Ground state of a quantum graph with one independent loop and four Dirichlet ends

The wires are AC, AD, DF, DG, FI, GH, HK, IM, KM, KN, BO, FO, GO, MO of length 1; AB, BE, HJ, IL of length 2. On each, the Hamiltonian is −d²/dx². At an end marked O, ψ = 0. At the vertices A to N, ψ is continuous and its outgoing slopes add up to zero. Bound the lowest level λ₁.

Bounds are rounded outwards (lower ones down, upper ones up), and the tabulated energies are rounded up. Gaps come from the printed bounds.

The total length is 22, and cutting AC, BE, HJ, IL or KN would isolate a part from O, so rearrangement onto an interval with one free end gives λ₁ ≥ π²/1936 ≥ 0.00509.

The torsion function w solves −w″ = 1. Its vertex values, named after the vertices, obey Σ(own − neighbour's)/ℓ = Σℓ/2, summed over a vertex's wires, of lengths ℓ:

5A − B − 2C − 2D = 4
−A + 4B − E = 5
−2A + 2C = 1
−2A + 6D − 2F − 2G = 3
−B + E = 2
−2D + 6F − 2I = 3
−2D + 6G − 2H = 3
−2G + 5H − J − 2K = 4
−2F + 5I − L − 2M = 4
−H + J = 2
−2H + 6K − 2M − 2N = 3
−I + L = 2
−2I − 2K + 6M = 3
−2K + 2N = 1

So (A, B, C, D, E, F, G, H, I, J, K, L, M, N) = (4786, 3084, 5105, 4042, 4360, 3041, 3342, 5027, 4124, 6303, 4798, 5400, 3293, 5117)/638.

wire | ℓ | w, with x from the first end | maximum | ∫w | ∫w²
AB | 2 | 2393/319 − 213x/638 − x²/2 | 7.502 at A | 13.00 | 85.76
AC | 1 | 2393/319 + x − x²/2 | 8.002 at C | 7.83 | 61.41
AD | 1 | 2393/319 − 425x/638 − x²/2 | 7.502 at A | 7.00 | 49.14
BE | 2 | 1542/319 + 2x − x²/2 | 6.834 at E | 12.33 | 76.78
DF | 1 | 2021/319 − 31x/29 − x²/2 | 6.335 at D | 5.63 | 31.95
DG | 1 | 2021/319 − 381x/638 − x²/2 | 6.335 at D | 5.87 | 34.56
FI | 1 | 3041/638 + 701x/319 − x²/2 | 6.464 at I | 5.70 | 32.71
GH | 1 | 1671/319 + 1002x/319 − x²/2 | 7.879 at H | 6.64 | 44.70
HJ | 2 | 457/58 + 2x − x²/2 | 9.879 at J | 18.43 | 170.46
HK | 1 | 457/58 + 45x/319 − x²/2 | 7.889 at x = 45/319 | 7.78 | 60.59
IL | 2 | 2062/319 + 2x − x²/2 | 8.464 at L | 15.59 | 122.31
IM | 1 | 2062/319 − 256x/319 − x²/2 | 6.464 at I | 5.90 | 34.91
KM | 1 | 2399/319 − 593x/319 − x²/2 | 7.520 at K | 212/33 | 41.74
KN | 1 | 2399/319 + x − x²/2 | 8.020 at N | 7.85 | 61.70
BO | 1 | 1542/319 − 2765x/638 − x²/2 | 4.834 at B | 2.50 | 8.20
FO | 1 | 3041/638 − 1361x/319 − x²/2 | 4.766 at F | 2.47 | 7.98
GO | 1 | 1671/319 − 3023x/638 − x²/2 | 5.238 at G | 2.70 | 9.59
MO | 1 | 3293/638 − 1487x/319 − x²/2 | 5.161 at M | 2.66 | 9.32

For a positive function, the least value of −w″/w is a lower bound (Barta), so λ₁ ≥ 1/max w ≥ 0.1012. As a trial state, w gives λ₁ ≤ ∫w/∫w² ≈ 136.3/943.8, at most 0.1445.

Grounding one more vertex (ψ = 0 there) gives a lowest level of at most λ₂. The new torsion function peaks at 265/31 for A, 9.461 for B, 9.115 for C, 7.517 for D, 9.711 for E, 8.431 for F, 7.058 for G, 6.685 for H, 8.127 for I, 7.687 for J, 6.887 for K, 9.172 for L, 7.312 for M and 96/13 for N. With H grounded it has A = 2038/341, B = 1475/341, C = 4417/682, D = 1467/341, E = 2157/341, F = 1192/341, G = 1319/682, I = 3195/682, J = 2, K = 831/341, L = 4559/682, M = 980/341, N = 2003/682 and peaks at L, so Barta gives λ₂ ≥ 0.149.

With more digits, the energy of w is 136.329/943.799 ≈ 0.144447, and its variance is 22/943.799 − 0.144447² ≈ 0.00245. Temple's bound is 0.144447 − 0.00245/(0.149 − 0.144447), which leaves nothing. Each further step solves −v″ = w and replaces w by v. The table gives its energy and variance, and Temple's bound both with λ₂ ≥ 0.149 and with λ₂ ≥ 0.232, which an exact count of levels proves.

step | upper | variance | lower, with 0.149 | with 0.232 | smaller gap/upper | time so far
1 | 0.1445 | 0.00245 | no bound | 0.1165 | 19% | <1 ms
2 | 0.14233 | 7.9×10⁻⁵ | 0.13048 | 0.14144 | 0.63% | 3 ms
3 | 0.141872 | 2.37×10⁻⁵ | 0.13854 | 0.14160 | 0.19% | 6 ms
4 | 0.1417133 | 8.43×10⁻⁶ | 0.140556 | 0.141619 | 0.067% | 10 ms